Six strictly correlated electrons in a dome-shaped dot with an exponential core

In the continuous plane, six electrons have a density ρ that is the sum of a part ∝ exp(−2r), holding 1, and a part ∝ (1 − r²/36)³ for r < 6, holding 5. Pairs at distance d repel with w = 1/d. V is the least mean repulsion of any plan, a joint distribution of the 6 positions with density ρ.

Bounds on V are rounded outwards (lower ones down, upper ones up), and percentages come from the printed numbers unless stated otherwise.

A first bound uses only ∫r²ρ = 1·1.5 + 5·7.2 = 37.5. As Σ_{i<j} d² = 6Σ|r_i|² − |Σr_i|², the mean d² of the 15 pairs is at most (2/5)·37.5 = 15, and since w is falling and convex in d², V is at least 15 times w at that d²: V ≥ 3.87.

Upper bounds. The mean number N(r) within r is 1, 2, … at r = 0.918, 1.54, 2.12, 2.73, 3.46. Cut ρ into 2400 thin annuli of equal weight, deal them into 400 equally likely configurations, optimize each one's angles and rotate it at random. Placing electrons at N(r) = t, 1 + t, 2 + t, … for 0 < t < 1 gives V ≤ 4.8904, the zigzag t, 2 − t, 2 + t, 4 − t, 4 + t, … gives 4.8341, and annealing the deal gives 4.8259 (5 s).

Lower bounds. Suppose w ≥ g = u(r) + u(r′) + Σ_{l≤L} K_l(r, r′) cos lθ at all radii and mutual angles θ, where each kernel K_l is positive semidefinite. Summed over all pairs and self-pairs, its term is a sum of squared multipole moments, which average at least those of ρ (zero for l > 0). So V ≥ 5∫ρu + ½∬ρρK₀ − ½Σ∫ρK_l(r, r). A semidefinite program finds g in 18 radial splines, and interval arithmetic checks it everywhere, lowering it slightly where needed. Gaps to the best plan are relative to its repulsion:
L | unknowns | V ≥ | gap | time | g at r = r′ = 2.1
0 | 171 | 3.9234 | 19% | 4 s | 0.238
1 | 342 | 4.6711 | 3.2% | 6 s | 0.331 + 0.118 cos θ
2 | 513 | 4.8127 | 0.27% | 7 s | 0.377 + 0.180 cos θ + 0.041 cos 2θ
3 | 684 | 4.8224 | 0.073% | 7 s | 0.395 + 0.206 cos θ + 0.059 cos 2θ + 0.010 cos 3θ
4 | 855 | 4.8225 | 0.070% | 8 s | 0.396 + 0.206 cos θ + 0.059 cos 2θ + 0.011 cos 3θ
Terms of g under 0.0005 in size are left out.

So 4.8225 ≤ V ≤ 4.8259. What follows is uncertified. In the best plan, multipole fluctuations account for 8% of the unrounded gap (l = 0), 15% (l = 1), 11% (l = 2) and 8% (l = 3). The rest is any other l, w − g on the plan's pairs, and discretization.

The bound's derivative approximates the Kantorovich potential v = δV/δρ; a trap −v would balance the repulsion. The last three columns are averages over the best plan, for an electron at r and for the count within r:
r | N(r) | ρ | v − v(4.5) | r² × outward force | distance to nearest neighbour | count's variance
0.33 | 0.20 | 0.50 | 1.58 | 0.02 | 1.8 | 0.16
0.65 | 0.60 | 0.34 | 1.48 | 0.15 | 1.8 | 0.24
1 | 1.13 | 0.25 | 1.34 | 0.45 | 1.8 | 0.24
1.3 | 1.61 | 0.20 | 1.19 | 0.83 | 1.8 | 0.47
1.7 | 2.28 | 0.16 | 0.989 | 1.41 | 1.9 | 0.38
2 | 2.79 | 0.14 | 0.843 | 1.91 | 2.1 | 0.17
2.3 | 3.30 | 0.12 | 0.705 | 2.37 | 2.2 | 0.25
2.6 | 3.79 | 0.098 | 0.577 | 2.75 | 2.4 | 0.48
3 | 4.40 | 0.076 | 0.424 | 3.25 | 2.6 | 0.54
3.3 | 4.81 | 0.061 | 0.321 | 3.59 | 2.8 | 0.20
3.9 | 5.44 | 0.034 | 0.144 | 4.13 | 3.1 | 0.25
4.5 | 5.82 | 0.015 | 0 | 4.44 | 3.6 | 0.15

How closely the rounded series for g follow w at r = r′ = 2.1 (rounded and not yet lowered, they can slightly exceed it):
θ | w | L = 1 | L = 2 | L = 4
15° | 1.824 | 0.445 | 0.586 | 0.654
30° | 0.920 | 0.433 | 0.553 | 0.604
45° | 0.622 | 0.414 | 0.504 | 0.534
60° | 0.476 | 0.390 | 0.447 | 0.459
75° | 0.391 | 0.362 | 0.388 | 0.390
90° | 0.337 | 0.331 | 0.336 | 0.337
105° | 0.300 | 0.300 | 0.295 | 0.299
120° | 0.275 | 0.272 | 0.267 | 0.275
150° | 0.246 | 0.229 | 0.242 | 0.247
180° | 0.238 | 0.213 | 0.238 | 0.238

Each program's dual is a relaxed pair distribution. In any plan 6 + 2⟨Σ_{i<j} cos lθ⟩ is a mean square, but these distributions need to keep it nonnegative only for l ≤ L:
l | L = 1 | L = 2 | L = 4 | plan
1 | 0.5 | 0.2 | 0.2 | 0.1
2 | −17 | 1.9 | 2.2 | 2.4
3 | 20 | −7 | 0.2 | 0.2
4 | 18 | 22 | 12 | 13
5 | −8 | −1.2 | 6 | 2.2
6 | 4 | 9 | 6 | 10

Some of the plan's configurations, as radii and angles from the outermost, with their repulsion before rounding:
4.7 at 0°, 2.5 at 139°, 2.4 at 224°, 1.8 at 55°, 1.7 at 308°, 0.22 at 177°: repulsion 4.78
4.2 at 0°, 2.8 at 143°, 2.6 at 232°, 1.7 at 61°, 1.4 at 313°, 0.42 at 175°: repulsion 4.82
4.1 at 0°, 3.1 at 162°, 2.4 at 253°, 2.0 at 77°, 1.1 at 336°, 0.58 at 174°: repulsion 4.81
3.9 at 0°, 3.4 at 177°, 2.2 at 267°, 2.1 at 89°, 0.97 at 356°, 0.72 at 179°: repulsion 4.84
3.6 at 0°, 3.6 at 179°, 2.1 at 269°, 2.1 at 89°, 0.85 at 359°, 0.83 at 180°: repulsion 4.86